Ising model on the centred rectangular lattice, with J₁, J₂, J₃, J₄, J₆ and h

The infinite centred rectangular lattice consists of the integer points (x, y) with x + y even, with metric R² = x² + 2y². Each site has a spin σ = ±1, and H = Σ J σᵢσⱼ − Σ h σᵢ, counting each pair once, with couplings labelled by symmetry class.

class | R² | example | pairs per site
1 | 3 | (0,0) to (1,1) | 2
2 | 4 | (0,0) to (2,0) | 1
3 | 8 | (0,0) to (0,2) | 1
4 | 11 | (0,0) to (3,1) | 2
6 | 16 | (0,0) to (4,0) | 1

Bound the ground-state energy per site, E₀, for (J₁, J₂, J₃, J₄, J₆, h) = (−3, 2, −3, 2, 1, 5), (12, 4, −1, −3, 2, 1), (10, 9, −1, 3, −5, 40), (3, −1, 1, 1, 1, 17), (4, 2, −2, 4, 2, 33), (3, 1, 1, 1, 1, 11), (6, 6, 3, 2, 5, 11), (4, 3, −1, 2, 1, 26) and (12, 7, 6, 2, 5, 44).

With spatial averages M = ⟨σ⟩ and C = ⟨σᵢσⱼ⟩, the energy per site is E = 2J₁C₁ + J₂C₂ + J₃C₃ + 2J₄C₄ + J₆C₆ − hM. An inequality that holds in every state of a small cluster can be averaged over all the cluster's symmetry images. That makes it a linear constraint on these moments in any configuration, periodic or not. Below, a, b, c, … are the values on a cluster's sites, in order, and brackets give the classes of their pairs. Each step adds a constraint that the last optimum violates, and minimizes E again. The steps were picked from a wider search, with the final certificate known.

For (−3, 2, −3, 2, 1, 5), E = −5M − 6C₁ + 2C₂ − 3C₃ + 4C₄ + C₆. Term by term, E ≥ −21 at the moments (M, C₁, C₂, C₃, C₄, C₆) = (1, 1, −1, 1, −1, −1).
On the pair a (0,0), b (3,1) [in class 4], L₁ = ⟨(1−a)(1−b)⟩ = 1 − 2M + C₄ ≥ 0. It was −2 at the last optimum; now linear programming gives E ≥ −16 at (0, 1, −1, 1, −1, −1).
On the triangle a (0,0), b (2,0), c (1,1) [ac, bc in class 1; ab in 2], ⟨(a+b−c)²⟩ = 3 − 4C₁ + 2C₂ ≥ 1, as the sum is odd, so L₂ = 1 − 2C₁ + C₂ ≥ 0. It was −2; now E ≥ −12 at (0, 1, 1, 1, −1, −1).
On (−2,0), (0,0), (1,1) [bc in 1; ab in 2; ac in 4], (a−b+c)² ≥ 1 gives L₃ = 1 − C₁ − C₂ + C₄ ≥ 0. It was −2; now E ≥ −32/3 at (0, 1/3, −1/3, 1, −1, −1).
On (−2,0), (0,0), (2,0) [ab, bc in 2; ac in 6], (a+b+c)² ≥ 1 gives L₄ = 1 + 2C₂ + C₆ ≥ 0. It was −2/3; now E ≥ −41/4 at (1/4, 1/2, 0, 1, −1/2, −1).
On (0,0), (4,0) [in class 6], L₅ = ⟨(1−a)(1−b)⟩ = 1 − 2M + C₆ ≥ 0. It was −1/2; now E ≥ −71/7 at (1/7, 3/7, −1/7, 1, −5/7, −5/7).
The certificate is E + 71/7 = (16/7)L₁ + (15/7)L₂ + (12/7)L₃ + (11/14)L₄ + (3/14)L₅ + 3(1 − C₃), in which no term is negative. From above, a search of periodic cells suggests σ = −1 only where x ≡ 0, 1, 2 mod 7 (7-site cell). Per cell 4 of 14, 4 of 7, 0 of 7, 12 of 14 and 6 of 7 pairs are antiparallel, which matches the optimum, so E₀ = −71/7.
Relative to the ordering energy (a uniformly random configuration’s energy minus this one’s), 71/7, the gap went 107%, 58%, 18%, 5.2%, 1.1%, 0, and dropping one constraint reopens it to 35% (L₁), 38% (L₂), 18% (L₃), 5.2% (L₄) or 1.1% (L₅). For general couplings the multipliers are (2J₁ + 2J₂ + 6J₄ − 4J₆ + 2h)/7 on L₁, (J₂ + h − 6J₁ − 4J₄ − 2J₆)/7 on L₂, (8J₄ + 4J₆ − 2J₁ − 2J₂ − 2h)/7 on L₃, (4J₁ + 4J₂ + 12J₄ + 6J₆ − 3h)/14 on L₄, (8J₆ + 3h − 4J₁ − 4J₂ − 12J₄)/14 on L₅ and −J₃ on (1 − C₃). Varying h alone, the proof holds for 4 ≤ h ≤ 26/3. Below 4 the structure is beaten by σ = −1 only where x ≡ 0, 1, 2 mod 6 (6-site cell), with moments (0, 1/3, −1/3, 1, −1, −1/3). Above 26/3 it is beaten by σ = +1 everywhere, with moments (1, 1, 1, 1, 1, 1).

For (12, 4, −1, −3, 2, 1), E = −M + 24C₁ + 4C₂ − C₃ − 6C₄ + 2C₆. With L₁ to L₅, E ≥ −34 at (1, −1, −1, 1, 1, 1).
On the sites of L₂, (a+b+c)² ≥ 1 gives L₆ = 1 + 2C₁ + C₂ ≥ 0. It was −2; now E ≥ −29 at (0, −1, 1, 1, 1, −1).
On the sites of L₃, (b+c−a)² ≥ 1 gives L₇ = 1 + C₁ − C₂ − C₄ ≥ 0. It was −2; now E ≥ −18 at (0, −1/2, 0, 1, 1/2, −1).
The certificate is E + 18 = (1/2)L₄ + (1/2)L₅ + 9L₆ + 6L₇ + (1 − C₃) + (1 + C₆). Take σ = −1 only where x ≡ 0, 1, 3, 6 mod 8 (8-site cell). Per cell 12 of 16, 4 of 8, 0 of 8, 4 of 16 and 8 of 8 pairs are antiparallel, which matches the optimum, so E₀ = −18.
Relative to the ordering energy, 18, the gap went 89%, 61%, 0, and dropping one constraint reopens it to 1.9% (L₄), 4.2% (L₅), 89% (L₆) or 61% (L₇). For general couplings the multipliers are (J₂ − J₁ − 3J₄)/2 on L₄, h/2 on L₅, J₁ + J₄ on L₆, −2J₄ on L₇, −J₃ on (1 − C₃) and (J₁ − J₂ + 3J₄ + 2J₆ − h)/2 on (1 + C₆). Varying J₃ alone, the proof holds for J₃ ≤ 0. Above 0 the structure is beaten by σ = −1 only where 3x − y ≡ 0, 2 mod 8 (4-site cell), with moments (0, −1/2, 0, 0, 1/2, −1).

For (10, 9, −1, 3, −5, 40), E = −40M + 20C₁ + 9C₂ − C₃ + 6C₄ − 5C₆. With L₁ to L₇, E ≥ −149/3 at (1, −1/3, −1/3, 1, 1, 1).
On (0,0), (1,1) [in class 1], L₈ = ⟨(1−a)(1−b)⟩ = 1 − 2M + C₁ ≥ 0. It was −4/3; now E ≥ −35 at (1/2, 0, −1, 1, 0, 1).
On (0,0), (2,0) [in class 2], L₉ = ⟨(1−a)(1−b)⟩ = 1 − 2M + C₂ ≥ 0. It was −1; now E ≥ −31 at (1/3, −1/3, −1/3, 1, −1/3, 1).
On the parallelogram a (0,0), b (2,0), c (−1,1), d (1,1) [ac, ad, bd in 1; ab, cd in 2; bc in 4], ⟨(a+b+c+d−1)²⟩ = 5 − 8M + 6C₁ + 4C₂ + 2C₄ ≥ 1, so L₁₀ = 2 − 4M + 3C₁ + 2C₂ + C₄ ≥ 0. It was −4/3; now E ≥ −26 at (1/2, 0, 0, 1, 0, 1).
The certificate is E + 26 = (9/4)L₁ + (35/4)L₈ + (3/2)L₉ + (15/4)L₁₀ + (1 − C₃) + 5(1 − C₆). Take σ = −1 only where x ≡ 0 mod 4 (4-site cell). Per cell 4 of 8, 2 of 4, 0 of 4, 4 of 8 and 0 of 4 pairs are antiparallel, which matches the optimum, so E₀ = −26.
Relative to the ordering energy, 26, the gap went 91%, 35%, 19%, 0, and dropping one constraint reopens it to 6.9% (L₁), 19% (L₈), 3.8% (L₉) or 19% (L₁₀). The simpler choice of σ = −1 only where x ≡ 0 mod 2 (2-site cell) has moments (0, −1, 1, 1, −1, 1), so the certificate's nonzero term is L₉ = 2, and it lies (3/2)·2 = 3 above the lower bound.

For (3, −1, 1, 1, 1, 17), E = −17M + 6C₁ − C₂ + C₃ + 2C₄ + C₆. With L₁ to L₁₀, E ≥ −11 at (0, −1, 1, −1, −1, −1).
On the sites of L₄, (a−b+c)² ≥ 1 gives L₁₁ = 1 − 2C₂ + C₆ ≥ 0. It was −2; now E ≥ −10 at (1, 1, 1, −1, 1, 1).
On (0,0), (0,2) [in class 3], L₁₂ = ⟨(1−a)(1−b)⟩ = 1 − 2M + C₃ ≥ 0. It was −2; now E ≥ −28/3 at (1/3, −1/3, 1/3, −1/3, −1/3, −1/3).
On a (1,−1), b (0,0), c (4,0), d (1,1) [ab, bd in 1; ad in 3; ac, cd in 4; bc in 6], ⟨(a+b+c+d−1)²⟩ = 5 − 8M + 4C₁ + 2C₃ + 4C₄ + 2C₆ ≥ 1, so L₁₃ = 2 − 4M + 2C₁ + C₃ + 2C₄ + C₆ ≥ 0. It was −4/3; now E ≥ −9 at (1/2, 0, 1/2, 0, 0, 0).
The certificate is E + 9 = (3/2)L₁ + (1/4)L₅ + (11/2)L₈ + (1/2)L₁₁ + (3/4)L₁₂ + (1/4)L₁₃. Take σ = −1 only where x + 2y ≡ 0, 2 mod 8 (8-site cell). Per cell 8 of 16, 2 of 8, 4 of 8, 8 of 16 and 4 of 8 pairs are antiparallel, which matches the optimum, so E₀ = −9.
Relative to the ordering energy, 9, the gap went 22%, 11%, 3.7%, 0, and dropping one constraint reopens it to 7.4% (L₁), 2.2% (L₅), 30% (L₈), 5.6% (L₁₁), 11% (L₁₂) or 3.7% (L₁₃). As C₂ = 1/2 − (1/4)L₁ + (3/8)L₅ − (1/4)L₈ − (1/2)L₁₁ − (1/8)L₁₂ + (1/8)L₁₃, any configuration within ε of E₀ has 1/2 − ε ≤ C₂ ≤ 1/2 + (3/2)ε.

For (4, 2, −2, 4, 2, 33), E = −33M + 8C₁ + 2C₂ − 2C₃ + 8C₄ + 2C₆. With L₁ to L₁₃, E ≥ −37/2 at (1/2, 0, 0, 1, 0, 0).
On a (−2,0), b (0,0), c (2,0), d (−1,1), e (1,1) [ad, bd, be, ce in 1; ab, bc, de in 2; ae, cd in 4; ac in 6], ⟨(a+b+c+d+e−2)²⟩ = 9 − 20M + 8C₁ + 6C₂ + 4C₄ + 2C₆ ≥ 1, so L₁₄ = 4 − 10M + 4C₁ + 3C₂ + 2C₄ + C₆ ≥ 0. It was −1; now E ≥ −125/7 at (3/7, −1/7, 3/7, 1, −1/7, −1/7).
The certificate is E + 125/7 = (46/7)L₁ + (17/14)L₅ + (36/7)L₈ + (1/14)L₁₁ + (5/7)L₁₄ + 2(1 − C₃). Take σ = −1 only where x ≡ 0, 2 mod 7 (7-site cell). Per cell 8 of 14, 2 of 7, 0 of 7, 8 of 14 and 4 of 7 pairs are antiparallel, which matches the optimum, so E₀ = −125/7.
Relative to the ordering energy, 125/7, the gap went 3.6%, 0, and dropping one constraint reopens it to 21% (L₁), 4.5% (L₅), 13% (L₈), 0.18% (L₁₁) or 3.6% (L₁₄). As C₄ = −1/7 + (3/7)L₁ − (5/7)L₅ − (8/7)L₈ + (3/7)L₁₁ + (2/7)L₁₄, any configuration within ε of E₀ has −1/7 − (10/17)ε ≤ C₄ ≤ −1/7 + 6ε.

For (3, 1, 1, 1, 1, 11), E = −11M + 6C₁ + C₂ + C₃ + 2C₄ + C₆. With L₁ to L₁₄, E ≥ −23/4 at (1/4, −1/2, 0, −1/2, 1/2, −1/2).
On the rhombus a (1,−1), b (0,0), c (2,0), d (1,1) [ab, ac, bd, cd in 1; bc in 2; ad in 3], ⟨(a+b+c+d−1)²⟩ = 5 − 8M + 8C₁ + 2C₂ + 2C₃ ≥ 1, so L₁₅ = 2 − 4M + 4C₁ + C₂ + C₃ ≥ 0. It was −3/2; now E ≥ −70/13 at (3/13, −7/13, 5/13, 9/13, −3/13, −3/13).
On a (0,0), b (2,0), c (−1,1), d (3,1) [ac, bd in 1; ab in 2; ad, bc in 4; cd in 6], ⟨(a+b+c+d−1)²⟩ = 5 − 8M + 4C₁ + 2C₂ + 4C₄ + 2C₆ ≥ 1, so L₁₆ = 2 − 4M + 2C₁ + C₂ + 2C₄ + C₆ ≥ 0. It was −4/13; now E ≥ −16/3 at (1/3, −1/3, 1/3, 1/3, −1/3, 1/3).
The certificate is E + 16/3 = (7/3)L₈ + (2/3)L₁₃ + (1/6)L₁₄ + (1/3)L₁₅ + (1/6)L₁₆. Take σ = −1 only where 2x + y ≡ 0, 2 mod 6 (6-site cell). Per cell 8 of 12, 2 of 6, 2 of 6, 8 of 12 and 2 of 6 pairs are antiparallel, which matches the optimum, so E₀ = −16/3.
Relative to the ordering energy, 16/3, the gap went 7.8%, 0.96%, 0, and dropping one constraint reopens it to 9.6% (L₈), 7.1% (L₁₃), 3.1% (L₁₄), 7.8% (L₁₅) or 0.96% (L₁₆). The simpler choice of σ = −1 only where x ≡ 0 mod 2 (2-site cell) has moments (0, −1, 1, 1, −1, 1), so the certificate's nonzero term is L₁₄ = 2, and it lies (1/6)·2 = 1/3 above the lower bound.

For (6, 6, 3, 2, 5, 11), E = −11M + 12C₁ + 6C₂ + 3C₃ + 4C₄ + 5C₆. With L₁ to L₁₆, E ≥ −45/4 at (−1/4, −1/2, 0, −1, 0, −1).
On (0,0), (1,1), (0,2) [ab, bc in 1; ac in 3], (a+b+c)² ≥ 1 gives L₁₇ = 1 + 2C₁ + C₃ ≥ 0. It was −1; now E ≥ −11 at (0, −1/2, 0, 0, 0, −1).
On a (1,−1), b (−2,0), c (0,0), d (2,0), e (1,1) [ac, ad, ce, de in 1; bc, cd in 2; ae in 3; ab, be in 4; bd in 6], ⟨(a+b+c+2d+e−1)²⟩ = 9 − 12M + 12C₁ + 6C₂ + 2C₃ + 4C₄ + 4C₆ ≥ 1, so L₁₈ = 4 − 6M + 6C₁ + 3C₂ + C₃ + 2C₄ + 2C₆ ≥ 0. It was −1; now E ≥ −19/2 at (0, −1/4, 0, −1/2, 0, −1).
On the sites of L₁₈, ⟨(a+b+c+d+e)²⟩ = 5 + 8C₁ + 4C₂ + 2C₃ + 4C₄ + 2C₆ ≥ 1, so L₁₉ = 2 + 4C₁ + 2C₂ + C₃ + 2C₄ + C₆ ≥ 0. It was −1/2; now E ≥ −65/7 at (1/7, −1/7, −1/7, −5/7, 1/7, −5/7).
The certificate is E + 65/7 = (9/14)L₄ + (29/14)L₅ + (2/7)L₁₃ + L₁₅ + (2/7)L₁₈ + (10/7)L₁₉. Take σ = −1 only where x + 2y ≡ 0, 1, 2 mod 7 (7-site cell). Per cell 8 of 14, 4 of 7, 6 of 7, 6 of 14 and 6 of 7 pairs are antiparallel, which matches the optimum, so E₀ = −65/7.
Relative to the ordering energy, 65/7, the gap went 21%, 18%, 2.3%, 0, and dropping one constraint reopens it to 7.7% (L₄), 2.3% (L₅), 1.2% (L₁₈) or 2.3% (L₁₉). Dropping just L₁₃ or L₁₅ costs nothing. For general couplings the multipliers are (8J₂ + 12J₃ + h − 12J₁ − 2J₄ − 2J₆)/14 on L₄, (8J₁ − 10J₂ + 6J₃ − 22J₄ + 20J₆ − 3h)/14 on L₅, (J₂ + 5J₃ + 5J₄ + h − 5J₁ − 2J₆)/7 on L₁₃, J₃ − J₄ on L₁₅, (2J₁ + J₂ − 9J₃ + 5J₄ − 2J₆ + h)/7 on L₁₈ and (3J₁ − 2J₂ + 4J₃ − 3J₄ + 4J₆ − 2h)/7 on L₁₉. Varying h alone, the proof holds for 9 ≤ h ≤ 16. Below 9 the structure is beaten by σ = −1 only where 3x − y ≡ 0, 2 mod 8 (4-site cell), with moments (0, −1/2, 0, 0, 1/2, −1).

For (4, 3, −1, 2, 1, 26), E = −26M + 8C₁ + 3C₂ − C₃ + 4C₄ + C₆. With L₁ to L₁₉, E ≥ −67/5 at (3/5, 1/5, 1/5, 1, 1/5, 1/5).
The certificate is E + 67/5 = (14/5)L₁ + (2/5)L₅ + (28/5)L₈ + (6/5)L₉ + (3/5)L₁₄ + (1 − C₃). Take σ = −1 only where x ≡ 0 mod 5 (5-site cell). Per cell 4 of 10, 2 of 5, 0 of 5, 4 of 10 and 2 of 5 pairs are antiparallel, which matches the optimum, so E₀ = −67/5.
Relative to the ordering energy, 67/5, dropping one constraint reopens the gap to 12% (L₁), 2.0% (L₅), 19% (L₈), 4.5% (L₉) or 4.5% (L₁₄). As C₂ = 1/5 − (2/5)L₁ − (1/5)L₅ − (4/5)L₈ + (2/5)L₉ + (1/5)L₁₄, any configuration within ε of E₀ has 1/5 − (1/2)ε ≤ C₂ ≤ 1/5 + (1/3)ε.

For (12, 7, 6, 2, 5, 44), E = −44M + 24C₁ + 7C₂ + 6C₃ + 4C₄ + 5C₆. With L₁ to L₁₉, E ≥ −230/11 at (5/11, −1/11, 3/11, −1/11, 1/11, −1/11).
On the sites of L₁₈, ⟨(a+b+c+d+e−2)²⟩ = 9 − 20M + 8C₁ + 4C₂ + 2C₃ + 4C₄ + 2C₆ ≥ 1, so L₂₀ = 4 − 10M + 4C₁ + 2C₂ + C₃ + 2C₄ + C₆ ≥ 0. It was −4/11; now E ≥ −142/7 at (3/7, −1/7, 3/7, −1/7, 1/7, −1/7).
The certificate is E + 142/7 = 3L₅ + (16/7)L₈ + (3/7)L₁₂ + (2/7)L₁₃ + (25/7)L₁₅ + (12/7)L₂₀. Take σ = −1 only where x + 2y ≡ 0, 2 mod 7 (7-site cell). Per cell 8 of 14, 2 of 7, 4 of 7, 6 of 14 and 4 of 7 pairs are antiparallel, which matches the optimum, so E₀ = −142/7.
Relative to the ordering energy, 142/7, the gap went 3.1%, 0, and dropping one constraint reopens it to 13% (L₅), 1.9% (L₈), 2.5% (L₁₂), 22% (L₁₅) or 3.1% (L₂₀). Dropping just L₁₃ costs nothing. The simpler choice of σ = −1 only where 3x − y ≡ 0 mod 8 (4-site cell) has moments (1/2, 0, 0, 0, 1/2, 0), so the certificate's nonzero term is L₁₃ = 1, and it lies (2/7)·1 = 2/7 above the lower bound.

The searches whose results were kept took 0.4 s.